An image state outside a dielectric in a pressing field

The image charge is 0.5, and its plane lies β = 0.5 behind the wall, so v = 0.125/(z + 0.5). In atomic units H = −½ d²/dz² + V on the continuum z > 0, with a hard wall at 0 and V = −v + 0.0001z. Enclose E, the second level.

Bounds are rounded outwards (lower ones down, upper ones up), and coefficients so as to lower each tangent and raise the parabola. Gaps and percentages come from the printed numbers.

Near 0, v ≈ 0.25 − 0.5z, and far out v ≈ 0.125/z − 0.0625/z². Since V ≥ −0.125/z, the Coulomb level with one node, n = 2, gives E ≥ −0.125²/(2·2²) = −1/512. V is convex in 1/z, so it lies above its tangent at z = 23, 0.004486 − 0.1727/z. Hence E ≥ 0.004486 − 0.1727²/(2·2²) ≥ 0.000757. V is concave in z², so it lies below the parabola −0.002143 + 0.000001931z² that touches at z = 43. Its frequency is ω = √0.000003862, so E ≤ −0.002143 + 3.5ω ≤ 0.004736.

Some values, each from the unrounded v:
z | z·v | V | tangent | parabola
1 | 0.0833 | −0.0832 | −0.168 | −0.00214
3 | 0.107 | −0.0354 | −0.0531 | −0.00213
8 | 0.118 | −0.0139 | −0.0171 | −0.00202
20 | 0.122 | −0.00410 | −0.00415 | −0.00137
30 | 0.123 | −0.00110 | −0.00127 | −4.05e-4
50 | 0.124 | 0.00252 | 0.00103 | 0.00268
80 | 0.124 | 0.00645 | 0.00233 | 0.0102
200 | 0.125 | 0.0194 | 0.00362 | 0.0751

Temple's E ≥ ⟨H⟩ − variance/(ρ − ⟨H⟩) needs a floor ρ under all but two levels. The tangent at z = 37, with n = 3, gives 0.007355 − 0.2586²/(2·3²) ≥ 0.003639. Counting nodes in a staircase below V gives ρ = 0.00571.

Lehmann's and Ritz's bounds from z (1 + αz)exp(−αz), with a geometric sequence of α chosen afresh in each row. The moments (uncertified) are Ritz's, and the variance is that of the mixture with the highest Temple bound. Gaps are relative to the last ⟨v⟩.
functions | first α | ratio | ⟨z⟩ | ⟨v⟩ | variance | lower | upper | gap/⟨v⟩ | seconds, given the α
2 | 0.089 | 1.5 | 36.4 | 0.00503 | 2.5e-6 | 0.00152 | 0.00227 | 0.14 | 0.02
3 | 0.076 | 1.3 | 33.6 | 0.00553 | 3.3e-6 | 0.00167 | 0.00223 | 0.10 | 0.02
4 | 0.1 | 1.5 | 34.2 | 0.00546 | 4.4e-7 | 0.00207 | 0.00221 | 0.026 | 0.02
6 | 0.1 | 1.5 | 34.3 | 0.00544 | 7.3e-8 | 0.002181 | 0.002202 | 0.0038 | 0.03
9 | 0.09 | 1.3 | 33.9 | 0.00547 | 1.5e-8 | 0.0021902 | 0.0021943 | 7.5e-4 | 0.03
13 | 0.09 | 1.3 | 33.9 | 0.00547 | 1.2e-9 | 0.00219405 | 0.00219424 | 3.5e-5 | 0.05
18 | 0.09 | 1.2 | 33.9 | 0.00547 | 9.1e-12 | 0.0021942141 | 0.0021942168 | 4.9e-7 | 0.08

So 0.0021942141 ≤ E ≤ 0.0021942168. Half of the variance comes from z < 1.5 with two functions, and from z < 0.70 with 18. Relative to ⟨v⟩, the earlier lower bounds fall short of the best upper one by 76% (Coulomb) and 26% (tangent).

Varying the pressing field:
the pressing field | tangent | parabola | lower | upper
0.000035 | −0.000862 | 0.001699 | −0.0002004 | −0.0001998
0.00007 | 0.000045 | 0.003429 | 0.0011431 | 0.0011433
0.0001 | 0.000757 | 0.004736 | 0.0021942 | 0.0021943
0.00014 | 0.001648 | 0.006316 | 0.0034990 | 0.0034994
0.00028 | 0.00442 | 0.011091 | 0.0075379 | 0.0075384